Heisenberg triangular-lattice fragment of six spins with a mode that reaches one spin

With Pauli matrices X, Y, Z, and no cut-off on the quanta, whose energy is the unit,
H = h + a†a + gV(a + a†), g = 1,
h = X₁X₂ + Y₁Y₂ + Z₁Z₂ + X₂X₃ + Y₂Y₃ + Z₂Z₃ + X₃X₄ + Y₃Y₄ + Z₃Z₄ + X₃X₅ + Y₃Y₅ + Z₃Z₅ + X₃X₆ + Y₃Y₆ + Z₃Z₆ + X₄X₅ + Y₄Y₅ + Z₄Z₅ + X₅X₆ + Y₅Y₆ + Z₅Z₆,
V = Z₂.
Enclose the lowest energy E.

Bounds are rounded outwards (lower ones down, upper ones up). Gaps come from the printed numbers.

h has the lowest level −10.464. With |A|² = A†A, dropping |a + gV|² leaves h − V² ≥ −11.465, where
V² = 1.
The bound ignores the commutators
C = [h, V] = −2i(X₁Y₂ − Y₁X₂ − X₂Y₃ + Y₂X₃),
D = [V, C] = −4(X₁X₂ + Y₁Y₂ + X₂X₃ + Y₂Y₃),
C†C = 16 − 8(Z₁Z₂ − X₁X₃ − Y₁Y₃ + Z₂Z₃).

Eigenstates have ⟨[H, Va]⟩ = ⟨(C − V)a − gV²⟩ = 0. Adding cg times this and its adjoint turns the square into |a + g(1 − c)V − gcC|², and leaves h − g²[(1 + c²)V² − c(1 − c)D + c²C†C]. Its lowest level, a lower bound on E for any c, is at least −11.205 at c = 0.03, −11.074 at 0.05, −10.895 at 0.1, −10.925 at 0.15 and −11.163 at 0.2 (near the best of eleven values tried, 10 ms in all). For c = 0.1 the operator is
h − 1.01V² + 0.09D − 0.01C†C = −1.17 + 0.64(X₁X₂ + Y₁Y₂ + X₂X₃ + Y₂Y₃) + 1.08(Z₁Z₂ + Z₂Z₃) − 0.08(X₁X₃ + Y₁Y₃) + X₃X₄ + Y₃Y₄ + Z₃Z₄ + X₃X₅ + Y₃Y₅ + Z₃Z₅ + X₃X₆ + Y₃Y₆ + Z₃Z₆ + X₄X₅ + Y₄Y₅ + Z₄Z₅ + X₅X₆ + Y₅Y₆ + Z₅Z₆.

The adiabatic bound works with the coordinate q = (a + a†)/2 instead. The zero-point energy of an oscillator of frequency κ gives a†a ≥ (1 − κ²)q² − (1 − κ)/2, and what is left can be minimized at each q. The lowest level of h + 2qV is concave in q, so it lies above its chords, and its slope is at most 2 in size. At q = 0, ±0.2, …, ±1.2 it is at least −10.465, −10.504, −10.618, −10.795, −11.02, −11.282, −11.571. With κ = 0.45 the worst piece is −10.12 − 1.125q + 0.7975q² − 0.275, at q ≈ 0.705, so E ≥ −10.792. A finer and wider grid gives −10.786 at κ = 0.45, and a coherent state at q = 0 gives E ≤ −10.464.

Ritz gives −10.650 with 1 quantum, −10.687 with 2 and −10.69879 with 4. From below, E ≥ x if every 64×64 pivot Fₙ = h + n − x − (n + 1)g²VFₙ₊₁⁻¹V is positive, where a completed square shows Fₙ ≥ n/2 for large n. With that and Ritz at 19 quanta, E is in [−10.6991591, −10.6991590] (70 ms). Relative to the shift from h's level (≈ 0.235) the gaps are 326% (square), 83% (commutator) and 37% (adiabatic).

uncertified means | h | D | C†C
lowest level at c = 0 | −10.46 | 9.95 | 29.86
at c = 0.1 | −10.44 | 9.47 | 29.45
Ritz state, with ⟨a†a⟩ ≈ 0.13 | −10.25 | 8.96 | 29.63

As g varies, with the lower bounds on the left:
g | square | commutator (c) | adiabatic (κ) | E | coherent state
0.25 | −10.527 | −10.490 (0.1) | −10.483 (0.97) | [−10.477, −10.476] | −10.464
0.5 | −10.715 | −10.569 (0.1) | −10.535 (0.88) | [−10.515, −10.514] | −10.464
0.75 | −11.027 | −10.702 (0.1) | −10.623 (0.7) | [−10.585, −10.584] | −10.464
1 | −11.465 | −10.895 (0.1) | −10.786 (0.45) | [−10.700, −10.699] | −10.464
1.5 | −12.715 | −11.514 (0.1) | −11.578 (0.15) | [−11.240, −11.239] | −11.112
2 | −14.465 | −12.997 (0.05) | −13.100 (0.05) | [−12.640, −12.639] | −12.615